Enclosing the natural occupation numbers of AlI

AlI has a bond of 2.58 Å, with z pointing from Al to I. Ĥ is the Coulomb Hamiltonian of 10 electrons (28 more are frozen) in 8 orbitals: 7σ² 8σ² 4π⁴ 9σ² of Hartree–Fock (RHF) in def2-TZVP (whose core potential replaces a further 28 electrons, not counted in the labels), and the span of their 3 most occupied MP2 natural virtuals. Its rounded integrals define a finite-basis problem, not the continuum one. Energies are in mEh, with totals counted from E(RHF) = −538.638 Eh. The Fock levels are 7σ −872, 8σ −478, 4π −369, 9σ −319, 5π 181 and 10σ 283. Percentages are uncertified weights of vectors in excitations i → a of the RHF determinant (only the largest are listed).

ψ is the lowest of 328 ¹A₁ states (in C₂v), and n₁ ≥ … ≥ n₈ are the eigenvalues of its spin-summed one-electron density matrix. Given sharp floors L under its energy and β under the next level, bound them from the energies E and occupations of trial states φ: configuration interaction truncated by excitation rank. Bounds are rounded outwards. Widths are taken from the printed bounds; other table entries, intermediate steps and diagnostics use unrounded values.

As an exception, sums of occupations come from their rounded bounds. The margin (±) from Weyl's inequality is rounded up.

The second ¹A₁ level (96% 4π → 5π), rounded down, is β = 268. A verified Cholesky factorization of Ĥ − β plus a rank-one term proves that only ψ lies below it (this step needs the whole matrix, and is not timed below). A converged Temple bound gives L ≈ −36.31241. By Eckart, the angle between φ and ψ has sin²θ ≤ (E − L)/(β − L). Half of any orbital's occupation is a probability, sin²α, and no measurement separates two states by more than their angle, so α moves by at most θ. By min–max this holds for each n_k.

CISD lies 1.5592 above L, so θ ≤ arcsin √(1.5592/304.312) ≈ 0.07165. Its n₆ = 0.0238 has α = 0.1094, so ψ's lies between 2 sin²(0.1094 − θ) and 2 sin²(0.1094 + θ), in [0.002, 0.065]. Its n₅ = 1.9741 has α = 1.4567, so ψ's lies between 2 sin²(1.4567 − θ) and 2 sin²(1.4567 + θ), in [1.931, 1.997]. Weyl's inequality with the trace distance gives only n₆ = 0.0238 ± 0.144, which does not even prove it positive. The last column divides by the uncertified true n₆ = 0.0266.
φ | dimension | ms to find φ | E − L | θ ≤ | true θ (uncertified) | n₅ of φ | of ψ | n₆ of φ | of ψ | width/n₆
RHF | 1 | <0.1 | 36.3 | 0.353 | 0.19 | 2 | [1.761, 2] | 0 | [0, 0.239] | 9.0
CISD | 44 | 0.2 | 1.56 | 0.0717 | 0.031 | 1.9741 | [1.931, 1.997] | 0.0238 | [0.002, 0.065] | 2.4
CISDT | 127 | 0.6 | 0.845 | 0.0528 | 0.022 | 1.9729 | [1.943, 1.992] | 0.0250 | [0.007, 0.054] | 1.8
CISDTQ | 251 | 2 | 0.0421 | 0.0118 | 0.0042 | 1.9714 | [1.965, 1.977] | 0.0265 | [0.021, 0.033] | 0.45
CISDTQ5 | 309 | 3 | 0.00252 | 0.00288 | 0.00099 | 1.9713 | [1.9699, 1.9727] | 0.0266 | [0.0252, 0.0280] | 0.11

With CISDTQ5's θ ≤ 0.00288:
occupation | φ's natural orbital | in φ | α | in ψ
n₁ | 98% 7σ | 1.9992 | 1.5510 | [1.99897, 1.99943]
n₂ | 70% 9σ | 1.9900 | 1.5002 | [1.9892, 1.9909]
n₃, n₄ | 100% 4π | 1.9843 | 1.4822 | [1.9832, 1.9854]
n₅ | 72% 8σ | 1.9713 | 1.4508 | [1.9699, 1.9727]
n₆ | 100% 10σ | 0.0266 | 0.1156 | [0.0252, 0.0280]
n₇, n₈ | 100% 5π | 0.0221 | 0.1053 | [0.0208, 0.0233]

The weak occupations, from n₆ on, add up to [0.0668, 0.0746], while 10 less the others gives [0.0661, 0.0756]. Between 0.02 and 1.98, a common rule for choosing active orbitals, lie n₅ to n₈, and provably no others. Lowering L by 0.1 would widen n₆ to [0.018, 0.036], by 1 to [0.006, 0.060] and by 10 to [0, 0.169].

Varying Al–I, with new orbitals, CISDTQ5 gives:
Al–I | E − L | β − L | θ ≤ | n₅ of φ | of ψ | n₆ of φ | of ψ
2.20 Å | 0.00353 | 321 | 0.00332 | 1.9766 (8σ) | [1.9751, 1.9781] | 0.0241 (5π) | [0.0227, 0.0257]
2.58 Å | 0.00252 | 304 | 0.00288 | 1.9713 (8σ) | [1.9699, 1.9727] | 0.0266 (10σ) | [0.0252, 0.0280]
3.00 Å | 0.00170 | 306 | 0.00236 | 1.9659 (9σ) | [1.9647, 1.9672] | 0.0325 (10σ) | [0.0313, 0.0338]
3.50 Å | 0.00143 | 268 | 0.00232 | 1.9616 (9σ) | [1.9603, 1.9629] | 0.0371 (10σ) | [0.0358, 0.0384]
4.10 Å | 0.00186 | 223 | 0.00290 | 1.9607 (9σ) | [1.9591, 1.9624] | 0.0377 (10σ) | [0.0361, 0.0393]